Temple–Kato bounds from the top down for a particle on the 4-sphere

(a) A particle on the unit 4-sphere has H = −∇² + V with V = 2 cos²θ (ħ²/2m = 1), where θ is the angle from a pole. E₀ < E₁ < … are its levels among functions of θ alone. Starting from a crude lower bound on E₂, enclose E₁ and then E₀.
(b) As in (a), with V = 4 cos²θ.
(c) As in (a), with V = 9 cos²θ.

Bounds are rounded outwards (lower ones down, upper ones up), and energy variances are rounded up. Gaps and percentages come from the rounded numbers as printed.

(a) Here ∇²ψ = ψ″ + 3ψ′ cot θ, with weight sin³θ. With c = cos θ ∈ [−1, 1], V = 2c².

Without V, level n is n(n + 3). Since
  V = 2c² ≥ 0
min–max gives E₂ ≥ 10.

Write η for a state's mean energy and σ² for its variance. For χ = c − c³/8, (H − 5)χ = −c⁵/4 + 3c³/8 − c/4. Averaging over the normalized measure, ⟨cⁿ⁺²⟩/⟨cⁿ⟩ = (n + 1)/(n + 5) and odd moments vanish, so ⟨c²⟩ = 1/5, ⟨c⁴⟩ = 3/35, ⟨c⁶⟩ = 1/21, ⟨c⁸⟩ = 1/33 and ⟨c¹⁰⟩ = 3/143. Then
  ‖χ‖² = ⟨c⁶/64 − c⁴/4 + c²⟩ = 1/1344 − 3/140 + 1/5 = 241/1344
  (χ, (H − 5)χ) = ⟨c⁸/32 − 19c⁶/64 + 13c⁴/32 − c²/4⟩ = 1/1056 − 19/1344 + 39/1120 − 1/20 = −699/24640
  ‖(H − 5)χ‖² = ⟨c¹⁰/16 − 3c⁸/16 + 17c⁶/64 − 3c⁴/16 + c²/16⟩ = 3/2288 − 1/176 + 17/1344 − 9/560 + 1/80 = 4523/960960
so η₁ = 5 + (−699/24640)/(241/1344) = 64178/13255 and σ₁² = (4523/960960)/(241/1344) − (2097/13255)² < 0.00122. As (H − E₁)(H − 10) ≥ 0, E₁ ≥ 64178/13255 − 0.00122/(10 − 64178/13255) > 4.841559.

Now E₁ ≥ 14/3 serves in Temple's inequality for the lowest level. For ψ = 1 − 3c²/16, Hψ = −3c⁴/8 + c²/8 + 3/8. With the same moments,
  ‖ψ‖² = ⟨9c⁴/256 − 3c²/8 + 1⟩ = 27/8960 − 3/40 + 1 = 1663/1792
  (ψ, Hψ) = ⟨9c⁶/128 − 51c⁴/128 + 7c²/128 + 3/8⟩ = 3/896 − 153/4480 + 7/640 + 3/8 = 1591/4480
  ‖Hψ‖² = ⟨9c⁸/64 − 3c⁶/32 − 17c⁴/64 + 3c²/32 + 9/64⟩ = 3/704 − 1/224 − 51/2240 + 3/160 + 9/64 = 3361/24640
so η = (1591/4480)/(1663/1792) = 3182/8315 and σ² = (3361/24640)/(1663/1792) − (3182/8315)² < 0.00054. Thus E₀ ≥ 3182/8315 − 0.00054/(14/3 − 3182/8315) > 0.382555.

Since E₀ ≤ 3182/8315, also (H − 3182/8315)(H − E₁) ≥ 0, and χ gives Kato's E₁ ≤ 64178/13255 + 0.00122/(64178/13255 − 3182/8315) < 4.842070.

So 0.382555 ≤ E₀ ≤ 0.382682, a gap of 0.033% of the zero-point energy. Numerically (uncertified) E₀ ≈ 0.3826554. On the same scale the lower bound misses it by 0.026%, and the upper by 0.0070%. The interval 4.841559 ≤ E₁ ≤ 4.842070, around the numerical 4.8417180, is 0.011% of the numerical spacing.

(b) With c = cos θ ∈ [−1, 1], V = 4c².

Without V, level n is n(n + 3). Since
  V = 4c² ≥ 0
min–max gives E₂ ≥ 10.

For χ = c − c³/4, (H − 6)χ = −c⁵ + c³ − c/2. Averaging over the normalized measure, ⟨cⁿ⁺²⟩/⟨cⁿ⟩ = (n + 1)/(n + 5) and odd moments vanish, so ⟨c²⟩ = 1/5, ⟨c⁴⟩ = 3/35, ⟨c⁶⟩ = 1/21, ⟨c⁸⟩ = 1/33 and ⟨c¹⁰⟩ = 3/143. Then
  ‖χ‖² = ⟨c⁶/16 − c⁴/2 + c²⟩ = 1/336 − 3/70 + 1/5 = 269/1680
  (χ, (H − 6)χ) = ⟨c⁸/4 − 5c⁶/4 + 9c⁴/8 − c²/2⟩ = 1/132 − 5/84 + 27/280 − 1/10 = −171/3080
  ‖(H − 6)χ‖² = ⟨c¹⁰ − 2c⁸ + 2c⁶ − c⁴ + c²/4⟩ = 3/143 − 2/33 + 2/21 − 3/35 + 1/20 = 239/12012
so η₁ = 6 + (−171/3080)/(269/1680) = 16728/2959 and σ₁² = (239/12012)/(269/1680) − (1026/2959)² < 0.00404. As (H − E₁)(H − 10) ≥ 0, E₁ ≥ 16728/2959 − 0.00404/(10 − 16728/2959) > 5.65233.

Now E₁ ≥ 11/2 serves in Temple's inequality for the lowest level. For ψ = 1 − c²/3, (H − 1)ψ = −4c⁴/3 + c² − 1/3. With the same moments,
  ‖ψ‖² = ⟨c⁴/9 − 2c²/3 + 1⟩ = 1/105 − 2/15 + 1 = 92/105
  (ψ, (H − 1)ψ) = ⟨4c⁶/9 − 5c⁴/3 + 10c²/9 − 1/3⟩ = 4/189 − 1/7 + 2/9 − 1/3 = −44/189
  ‖(H − 1)ψ‖² = ⟨16c⁸/9 − 8c⁶/3 + 17c⁴/9 − 2c²/3 + 1/9⟩ = 16/297 − 8/63 + 17/105 − 2/15 + 1/9 = 692/10395
so η = 1 + (−44/189)/(92/105) = 152/207 and σ² = (692/10395)/(92/105) − (55/207)² < 0.00539. Thus E₀ ≥ 152/207 − 0.00539/(11/2 − 152/207) > 0.73316.

Since E₀ ≤ 152/207, also (H − 152/207)(H − E₁) ≥ 0, and χ gives Kato's E₁ ≤ 16728/2959 + 0.00404/(16728/2959 − 152/207) < 5.65409.

So 0.73316 ≤ E₀ ≤ 0.73430, a gap of 0.16% of the zero-point energy. Numerically (uncertified) E₀ ≈ 0.734111. On the same scale the lower bound misses it by 0.13%, and the upper by 0.026%. The interval 5.65233 ≤ E₁ ≤ 5.65409, around the numerical 5.653150, is 0.036% of the numerical spacing.

(c) With c = cos θ ∈ [−1, 1], V = 9c².

Without V, level n is n(n + 3). Since
  V = 9c² ≥ 0
min–max gives E₂ ≥ 10.

For χ = c − c³/2, (H − 8)χ = −9c⁵/2 + 4c³ − c. Averaging over the normalized measure, ⟨cⁿ⁺²⟩/⟨cⁿ⟩ = (n + 1)/(n + 5) and odd moments vanish, so ⟨c²⟩ = 1/5, ⟨c⁴⟩ = 3/35, ⟨c⁶⟩ = 1/21, ⟨c⁸⟩ = 1/33 and ⟨c¹⁰⟩ = 3/143. Then
  ‖χ‖² = ⟨c⁶/4 − c⁴ + c²⟩ = 1/84 − 3/35 + 1/5 = 53/420
  (χ, (H − 8)χ) = ⟨9c⁸/4 − 13c⁶/2 + 9c⁴/2 − c²⟩ = 3/44 − 13/42 + 27/70 − 1/5 = −257/4620
  ‖(H − 8)χ‖² = ⟨81c¹⁰/4 − 36c⁸ + 25c⁶ − 8c⁴ + c²⟩ = 243/572 − 12/11 + 25/21 − 24/35 + 1/5 = 2323/60060
so η₁ = 8 + (−257/4620)/(53/420) = 4407/583 and σ₁² = (2323/60060)/(53/420) − (257/583)² < 0.113. As (H − E₁)(H − 10) ≥ 0, E₁ ≥ 4407/583 − 0.113/(10 − 4407/583) > 7.5128.

Now E₁ ≥ 15/2 serves in Temple's inequality for the lowest level. For ψ = 1 − 2c²/3, (H − 2)ψ = −6c⁴ + 11c²/3 − 2/3. With the same moments,
  ‖ψ‖² = ⟨4c⁴/9 − 4c²/3 + 1⟩ = 4/105 − 4/15 + 1 = 27/35
  (ψ, (H − 2)ψ) = ⟨4c⁶ − 76c⁴/9 + 37c²/9 − 2/3⟩ = 4/21 − 76/105 + 37/45 − 2/3 = −17/45
  ‖(H − 2)ψ‖² = ⟨36c⁸ − 44c⁶ + 193c⁴/9 − 44c²/9 + 4/9⟩ = 12/11 − 44/21 + 193/105 − 44/45 + 4/9 = 347/1155
so η = 2 + (−17/45)/(27/35) = 367/243 and σ² = (347/1155)/(27/35) − (119/243)² < 0.15. Thus E₀ ≥ 367/243 − 0.15/(15/2 − 367/243) > 1.4852.

Since E₀ ≤ 367/243, also (H − 367/243)(H − E₁) ≥ 0, and χ gives Kato's E₁ ≤ 4407/583 + 0.113/(4407/583 − 367/243) < 7.5779.

So 1.4852 ≤ E₀ ≤ 1.5103, a gap of 1.7% of the zero-point energy. Numerically (uncertified) E₀ ≈ 1.50480. On the same scale the lower bound misses it by 1.3%, and the upper by 0.37%. The interval 7.5128 ≤ E₁ ≤ 7.5779, around the numerical 7.55600, is 1.1% of the numerical spacing.